Barta's bound for the XXZ model on a 10-site fragment of the face-centred cubic lattice

For 10 spins 1/2, H = Σ (−SᵢˣSⱼˣ − SᵢʸSⱼʸ + 2 SᵢᶻSⱼᶻ) over 17 bonds: the path 3–4–…–8, 1–2, 1–3, 1–5, 2–4, 2–5, 3–5, 6–8, 6–9, 6–10, 7–9, 8–10, 9–10. Bound the lowest energy E with total Sᶻ = 0, and the step from E to the lowest energy with Sᶻ = 1.

Bounds are rounded outwards (lower ones down, upper ones up) unless marked “about”, and the stars' minima are rounded down. Errors and the step's range come from the printed bounds.

Every exchange element is −1/2, though the graph has odd loops, so E ≥ min Hψ/ψ for any ψ > 0 on the 252 configurations with 5 spins down. If a counts antiparallel bonds, ψ = 1 has Hψ/ψ = 8.5 − 1.5a. As a is at most 13 and averages 17×2×5×5/(10×9) = 85/9, −11 ≤ E ≤ −5.666.

Take ψ = tᵃ with t = 1.46. Exchanging an antiparallel bond's spins adds −½t^(the change in a) to the diagonal energy. The worst configuration at each a:
a | configurations | down spins of the worst | Hψ/ψ
13 | 8 | {2,3,5,8,9} | −4.5 − ½(1 + 12t⁻²) ≥ −7.815
11 | 96 | {2,3,5,7,8} | −2.5 − ½(2t² + 3 + 6t⁻²) ≥ −7.539
9 | 98 | {1,2,5,6,7} | −0.5 − ½(5t² + 4) ≥ −7.829
7 | 48 | {1,2,3,5,7} | 1.5 − ½(t⁴ + 6) ≥ −3.772
1 | 2 | {1…5} | 7.5 − ½(t⁸) ≥ −2.823
So E ≥ −7.829. Raising t worsens the row a = 9, and lowering it a = 13. Numerically, those values of a hold 13% and 34% of the true state's weight.

For comparison, a star of d bonds with Sᶻ = m has its lowest level at −Δ/4 − ½√((d+1)²/4 + (Δ² − 1)m²) if |m| ≤ (d − 1)/2, where Δ = 2 is the zz coupling. Its polarized states, at Δd/4, lie higher. H is half the sum of the stars of 3 and 5 bonds around every site, with the minima −0.5 − ½√(2² + 3×1²) and −0.5 − ½√(3² + 3×2²), so E ≥ ½(−8×1.823 − 2×2.792) = −10.084.

The eigenvector certifies −7.48152 ≤ E ≤ −7.48151. Barta's and Rayleigh's bounds, each optimized, with parameters counted after symmetry and errors relative to that upper end:
  tᵃ (1 parameter): −7.820 (4.5%) and −7.356 (1.7%)
  a factor per bond (3 parameters): −7.565 (1.1%) and −7.413 (0.92%)
  + pairs at distance 2 (4 parameters): −7.547 (0.88%) and −7.48073 (0.010%)
  + all pairs (4 parameters): −7.547 (0.88%) and −7.48073 (0.010%)
Rayleigh's best t is about 1.561, and at its unrounded value Barta's bound is about −10.2.

With 4 spins down, such functions give [−7.278, −7.1379]. So by them alone the step lies between −7.278 + 7.48073 = 0.20273 and −7.1379 + 7.547 = 0.4091. That sector's eigenvector certifies [−7.13936, −7.13935], and the two eigenvectors narrow the difference to [0.34215, 0.34217].